Three electrons on a sphere around a monopole

Three electrons move on a continuous sphere of radius R = 5 bohr, pierced evenly by four flux quanta (all Landau levels, no Zeeman term). In units of R and ħ²/mR², and with kinetic momenta π, H = Σ½πᵢ² + ΣV over three pairs, with V = 5/r along the chord r. E is the lowest level with S = 3/2, L = 1.

Bounds are rounded outwards (lower ones down, upper ones up). Gaps come from the printed numbers.

Shells l = 2, 3, 4, 5, … have energies 1, 4, 8, 13, … This symmetry first occurs in the configuration (2)³, and has 1, 1, 2, 1, 3, 2, 2, … multiplets at kinetic energies 3, 6, 9, 10, 13, 16, 17, … So r ≤ 2 gives E ≥ 3 + 3 × 2.5 = 10.5.

In Legendre polynomials 1/r = ΣPₖ and r = 4/3 − (4/5)P₁ − (4/21)P₂ − (4/45)P₃ − (4/77)P₄ − … By exchange symmetry and angular momentum J, that state and the first of some other symmetries have these numbers of pairs.
pair | J | ⟨1/r⟩ = ⟨P₀⟩ + ⟨P₁⟩ + … | ⟨r⟩ | S = 3/2, L = 1 | S = 1/2, L = 1 | S = 3/2, L = 3 | S = 1/2, L = 3
(2)², antisymmetric | 1 | 1 − 5/9 + 1/7 + 0 − 1/189 = 110/189 | 520/297 | 8/5 | 7/10 | 3/5 | 6/5
(2)², antisymmetric | 3 | 1 + 0 − 8/49 − 5/196 − 1/1764 = 715/882 | 2210/1617 | 7/5 | 4/5 | 12/5 | 3/10
(2)², symmetric | 2 | 1 − 1/3 − 3/49 + 2/49 + 1/441 = 286/441 | 2600/1617 | 0 | 3/2 | 0 | 3/7
(2)², symmetric | 4 | 1 + 4/9 + 4/49 + 1/196 + 1/15876 ≈ 1.5312 | 0.96177 | 0 | 0 | 0 | 15/14
For S = 3/2, L = 1, first order is 3 + 5 × (0.9312 + 1.1349), so E ≤ 13.331. Bazley's V ≥ Π(ΠV⁻¹Π)⁻¹Π, with Π projecting on this configuration, puts 1/⟨r⟩ for ⟨1/r⟩, giving 3 + 5 × (0.9138 + 1.0243) ≈ 12.691, but the untouched levels start at 6, so only that much is proved.

Projecting V + c on all products under a kinetic cut leaves the others above cut − 3c. For example 1/(V + 11.6) ≈ 0.0629 − 0.0131P₁ − 0.00867P₂ − 0.00618P₃ − … Against Rayleigh–Ritz there, relative to the Coulomb shift 9.97:
cut | multiplets | c | lower | upper | gap | time
9 | 2 | 0 | 9.000 | 13.153 | 42% | 10 ms
13 | 5 | 0 | 12.949 | 13.004 | 0.55% | 20 ms
22 | 16 | 3 | 12.9682 | 12.9758 | 0.076% | 80 ms
33 | 34 | 6.6 | 12.9709 | 12.9736 | 0.027% | 0.26 s
48 | 70 | 11.6 | 12.97191 | 12.97288 | 0.0097% | 7.9 s (with set-up for all rows)
At the last cut c = 0 would give 12.97117. Altogether 12.97191 ≤ E ≤ 12.97288. In the trial state's main configurations, the projected (and trial) state has weight 0.943 (0.942) in (2)³, 0.037 (0.037) in (2)²(3), 0.017 (0.017) in (2)(3)², 0.002 (0.002) in (2)(3)(4) and 0.001 (0.001) in (2)²(4), and its pairs average P₁ ≈ −0.347 (−0.347), P₂ ≈ −0.037 (−0.037) and P₃ ≈ 0.034 (0.034).

The same method encloses those other symmetries' lowest levels.
symmetry | first in | first order | lowest level | against E
S = 1/2, L = 1 | (2)³ | 3 + 5 × (0.4074 + 0.6485 + 0.9728) ≈ 13.144 | [12.8593, 12.8615] | 0.11041 to 0.11358 below
S = 3/2, L = 3 | (2)³ | 3 + 5 × (0.3492 + 1.9456) ≈ 14.474 | [13.6915, 13.6939] | 0.71862 to 0.72199 above
S = 1/2, L = 3 | (2)³ | 3 + 5 × (0.6984 + 0.2432 + 0.2779 + 1.6406) ≈ 17.301 | [14.404, 14.421] | 1.43112 to 1.44909 above